Local energies for the quantum Blume–Capel model on an open chain of three sites

The bonds ⟨ij⟩ are 1–2, 2–3. For spins 1, H = Σ J SᵢᶻSⱼᶻ + Σ D (Sᵢᶻ)² − Σ h Sᵢˣ. Enclose the lowest eigenvalue E₀ for
  (a) J = −1; D = 2 on site 2 and −1 elsewhere; h = 2 on site 2 and 1 elsewhere
  (b) J = −1; D = 1; h = 2

Bounds are rounded outwards (lower ones down, upper ones up). Percentages come from the rounded numbers as printed.

(a) To avoid roots, write each coefficient as ψ times √2 for every site with Sᶻ = 0. No off-diagonal element is positive, so by Perron–Frobenius some ground state is nonnegative and has every symmetry. Up to the site permutation (1 3), and flipping all spins, the amplitudes (with their weights) are ψ₁ on ↑↑↑ (2), ψ₂ on ↑↑0 (8), ψ₃ on ↑↑↓ (4), ψ₄ on ↑0↑ (4), ψ₅ on ↑00 (16), ψ₆ on ↑0↓ (4), ψ₇ on ↑↓↑ (2), ψ₈ on ↑↓0 (8), ψ₉ on 0↑0 (8), ψ₁₀ on 000 (8). The weight w counts the configurations that share an amplitude, times 2 for each site with Sᶻ = 0. H is symmetric for the squared norm Σ wψ², and ⟨H⟩ = Σ wψ(Hψ)/Σ wψ². On the amplitudes, H acts as
  (Hψ)₁ = −2ψ₁ − 2ψ₂ − 2ψ₄
  (Hψ)₂ = −(1/2)ψ₁ − (1/2)ψ₃ − 2ψ₅ − ψ₉
  (Hψ)₃ = −ψ₂ − 2ψ₆ − ψ₈
  (Hψ)₄ = −ψ₁ − 2ψ₄ − 2ψ₅ − ψ₇
  (Hψ)₅ = −ψ₂ − (1/2)ψ₄ − ψ₅ − (1/2)ψ₆ − ψ₈ − ψ₁₀
  (Hψ)₆ = −2ψ₃ − 2ψ₅ − 2ψ₆
  (Hψ)₇ = −2ψ₄ + 2ψ₇ − 2ψ₈
  (Hψ)₈ = −(1/2)ψ₃ − 2ψ₅ − (1/2)ψ₇ + 2ψ₈ − ψ₉
  (Hψ)₉ = −ψ₂ − ψ₈ + 2ψ₉ − 2ψ₁₀
  (Hψ)₁₀ = −2ψ₅ − 2ψ₉
The row sums are −6, −4, −4, −6, −5, −6, −2, −2, −2, −4, so E₀ ≥ −6 (Gershgorin).

For any positive ψ, the lowest level is a weighted average of the entry-by-entry ratios Hψ/ψ, as the overlap of ψ with that nonnegative ground state shows. So the least ratio is a lower bound (Barta), while ⟨H⟩ is an upper bound. ψ = (6, 3, 3, 5, 3, 4, 2, 2, 2, 2) gives Hψ = (−28, −25/2, −13, −24, −29/2, −20, −10, −13/2, −5, −10), with ratios of about −4.67, −4.17, −4.33, −4.8, −4.83, −5, −5, −3.25, −2.5, −5. The least gives E₀ ≥ −5, and ⟨H⟩ = (−336 − 300 − 156 − 480 − 696 − 320 − 40 − 104 − 80 − 160)/(72 + 72 + 36 + 100 + 144 + 64 + 8 + 32 + 32 + 32) = −167/37 ≤ −4.5135.

ψ = (20, 9, 10, 18, 10, 15, 7, 5, 4, 6) gives Hψ = (−94, −39, −44, −83, −93/2, −70, −32, −45/2, −18, −28), with ratios of about −4.7, −4.33, −4.4, −4.61, −4.65, −4.67, −4.57, −4.5, −4.5, −4.67. The least gives E₀ ≥ −47/10 = −4.7, and ⟨H⟩ = (−3760 − 2808 − 1760 − 5976 − 7440 − 4200 − 448 − 900 − 576 − 1344)/(800 + 648 + 400 + 1296 + 1600 + 900 + 98 + 200 + 128 + 288) ≤ −4.5945.

Hence −4.7 ≤ E₀ ≤ −4.5945, a gap of 4.1% of the trial energy's depth below the best unsymmetrized configuration (at −2). Numerically (uncertified) E₀ ≈ −4.5975, so the lower bound has 97% of the slack.

(b) Now
  (Hψ)₁ = ψ₁ − 4ψ₂ − 2ψ₄
  (Hψ)₂ = −ψ₁ + ψ₂ − ψ₃ − 2ψ₅ − 2ψ₉
  (Hψ)₃ = −2ψ₂ + 3ψ₃ − 2ψ₆ − 2ψ₈
  (Hψ)₄ = −ψ₁ + 2ψ₄ − 4ψ₅ − ψ₇
  (Hψ)₅ = −ψ₂ − ψ₄ + ψ₅ − ψ₆ − ψ₈ − 2ψ₁₀
  (Hψ)₆ = −2ψ₃ − 4ψ₅ + 2ψ₆
  (Hψ)₇ = −2ψ₄ + 5ψ₇ − 4ψ₈
  (Hψ)₈ = −ψ₃ − 2ψ₅ − ψ₇ + 3ψ₈ − 2ψ₉
  (Hψ)₉ = −2ψ₂ − 2ψ₈ + ψ₉ − 2ψ₁₀
  (Hψ)₁₀ = −4ψ₅ − 2ψ₉
The row sums are −5, −5, −3, −4, −5, −4, −1, −3, −5, −6, so E₀ ≥ −6.

ψ = (5, 5, 4, 4, 5, 4, 3, 4, 5, 6) gives Hψ = (−23, −24, −14, −20, −24, −20, −9, −15, −25, −30), with ratios −4.6, −4.8, −3.5, −5, −4.8, −5, −3, −3.75, −5, −5. The least gives E₀ ≥ −5, and ⟨H⟩ = (−230 − 960 − 224 − 320 − 1920 − 320 − 54 − 480 − 1000 − 1440)/(50 + 200 + 64 + 64 + 400 + 64 + 18 + 128 + 200 + 288) = −193/41 ≤ −4.7073.

ψ = (12, 12, 8, 10, 12, 10, 6, 8, 12, 15) gives Hψ = (−56, −56, −36, −46, −58, −44, −22, −38, −58, −72), with ratios of about −4.67, −4.67, −4.5, −4.6, −4.83, −4.4, −3.67, −4.75, −4.83, −4.8. The least gives E₀ ≥ −29/6 ≥ −4.8334, and ⟨H⟩ = (−1344 − 5376 − 1152 − 1840 − 11136 − 1760 − 264 − 2432 − 5568 − 8640)/(288 + 1152 + 256 + 400 + 2304 + 400 + 72 + 512 + 1152 + 1800) = −4939/1042 ≤ −4.7399.

Hence −4.8334 ≤ E₀ ≤ −4.7399, a gap of 2.0% of the trial energy's depth below the best unsymmetrized configuration (at 0). Numerically E₀ ≈ −4.7437, so the lower bound has 96% of the slack.